Two protons and three neutrons in the 0f7/2 shell with J = 0 and J = 7 pairing: bounds on the lowest I = 5/2, T = 1/2 level

Two protons and three neutrons occupy one j = 7/2 orbit, a finite basis of 16 states, as in the simplest model of ⁴⁵Ti on a ⁴⁰Ca core. In MeV,
H = −n₀ − 0.5 n₇,
where n_J counts the pairs of angular momentum J = 0, …, 7 (isospin 1 for even J, 0 for odd). Bound E, the lowest of the eight levels with total spin I = 5/2 and isospin T = 1/2.

Bounds are rounded outwards (lower ones down, upper ones up). Gaps and percentages come from the printed numbers.

⟨H⟩ depends only on the mean n_J ≥ 0, so minimizing it under any conditions that every state obeys bounds E from below. There are 5·4/2 = 10 pairs, so E ≥ 10·(−1) = −10. Written as a sum over pairs, T² fixes Y = n₀ + n₂ + n₄ + n₆ at T(T + 1)/2 + 3·5·3/8 = 6. Likewise I² fixes X = 2 n₁ + 6 n₂ + 12 n₃ + 20 n₄ + 30 n₅ + 42 n₆ + 56 n₇ at I(I + 1) + 5·3·j(j + 1) = 35/4 + 945/4 = 245. These sum rules give −7.50, at n₀ = 11/2, n₆ = 1/2 and n₇ = 4.

The square of the rank-k multipole operator (k = 2, …, 7) can't be negative. Recoupled into pairs, it is G_k = 5 + 2 Σ R_k(J) n_J ≥ 0, with R_k(J) = −8(−1)^J{7/2 7/2 J; 7/2 7/2 k} (a 6j symbol). The isovector one (k ≥ 1) is G′_k = 15 + 2 (Σ_(J even) − 3 Σ_(J odd)) R_k(J) n_J ≥ 0. The SO(5) quasi-spin Casimir gives n₀ = [(5 − v)(17 − v)/4 + t(t + 1) − 3/4]/8 at seniority v and reduced isospin t. State counting allows (v, t) = (3, 3/2), (3, 1/2) and (5, 1/2), with n₀ = 5/4, 7/8 and 0, so n₀ ≤ 5/4.

Of these 14 inequalities the minimum violates six. Each step imposes the violated one that raises the bound most. Only the closest runners-up are named, and bounds come from the unrounded minima.
1. Imposing n₀ ≤ 5/4 gives E ≥ −3.19, at n₀ = 5/4, n₁ = 5/36, n₂ = 19/4 and n₇ = 139/36. In its place, G₇ (which was −6.0) would give −4.90, G′₁ (which was −14) would give −5.64 and G₅ (which was −6.0) would give −5.67.
2. G′₁ = 15 − (126 n₀ − 354 n₁ + 102 n₂ − 234 n₃ + 46 n₄ − 18 n₅ − 42 n₆ + 294 n₇)/63 is −87/7 there. Imposing G′₁ ≥ 0 gives E ≥ −2.73, at n₀ = 5/4, n₁ ≈ 1.045, n₂ = 217/64, n₆ = 87/64 and n₇ ≈ 2.955. In its place, G₇ (which was −1.7) would give −3.00.
Now all 14 hold. The linear program's multipliers give a certificate, in which no term after the first is negative in this sector. Using Σ n_J = 10,
H = −1571/576 + (5/54) n₃ + (7/27) n₅ + (5/4 − n₀) + (7/192) G′₁ + (59/216) (Y − 6) − (1/432) (X − 245) ≥ −1571/576.
Leaving out one group at a time, the linear program falls to −3.99 without seniority and to −3.00 without the G′_k, and can spare the even-rank G_k or the odd-rank G_k.

Trial states in this sector bound E from above. One of greatest G₂, with n_J ≈ 0.93, 0.86, 2.86, 0.58, 0.69, 0.06, 1.52, 2.49, gives E ≤ −2.17. The best I = 5/2, T = 1/2 vector in 117 determinants (70 ms), with n_J ≈ 1.18, 0.67, 2.55, 0.67, 0.69, 0.34, 1.58, 2.32, gives E ≤ −2.34. The best vector's excess of 0.39 MeV over −2.73 comes from the certificate's terms (multiplier times value in the unrounded state), led by (7/192)·4.56 for G′₁ (43%), (7/27)·0.343 for n₅ (23%), 1·0.0653 for (5/4 − n₀) (17%) and (5/54)·0.672 for n₃ (16%). The other 1% is rounding.

For O of the form a†a†a† (T1) or a†a†a (T2), the three-body terms of O†O + OO† ≥ 0 cancel, which leaves 37 matrix conditions on the n_J, of size ≤ 8. Step 2 violates nine, above all T2 at rank 9/2 and isospin 1/2. That one implies −28 n₀ + 124 n₁ − 24 n₂ + 175 n₃ + 10 n₄ + 69 n₅ + 35 n₆ − 48 n₇ ≥ 0, where step 2 has −81, and this cut alone gives −2.69. With all 37, a minimum (uncertified) has n_J ≈ 1.25, 0.88, 2.92, 0.45, 0.28, 0.00, 1.55, 2.67.
conditions | E ≥ | gap | time
sum rules | −7.50 | 400% | <1 ms
linear program | −2.73 | 30% | 2 ms
+ T1 | −2.73 | 30% | 30 ms
+ T2 | −2.59 | 19% | 60 ms
Gaps to the upper bound are shares of the 1.29 MeV of binding below −1.05, the mean energy of all T = 1/2 states. So −2.59 ≤ E ≤ −2.34 MeV, with the lower bound from the T2 row, whose own certificate isn't printed.

Adding ⟨H⟩ ≤ −2.34 and extremizing each n_J encloses its mean in the true lowest state.
J | linear program | + T1, T2
0 | 0.86 to 1.25 | 1.00 to 1.25
1 | 0.00 to 1.82 | 0.00 to 1.47
2 | 0.47 to 3.85 | 0.83 to 3.35
3 | 0.00 to 1.82 | 0.00 to 1.82
4 | 0.00 to 4.28 | 0.08 to 3.68
5 | 0.00 to 1.50 | 0.00 to 1.16
6 | 0.00 to 2.33 | 0.13 to 2.09
7 | 2.18 to 2.96 | 2.18 to 2.68
An average state of this isospin has n₀ = 3/14, so the lowest one has at least 4.6 times as many J = 0 pairs.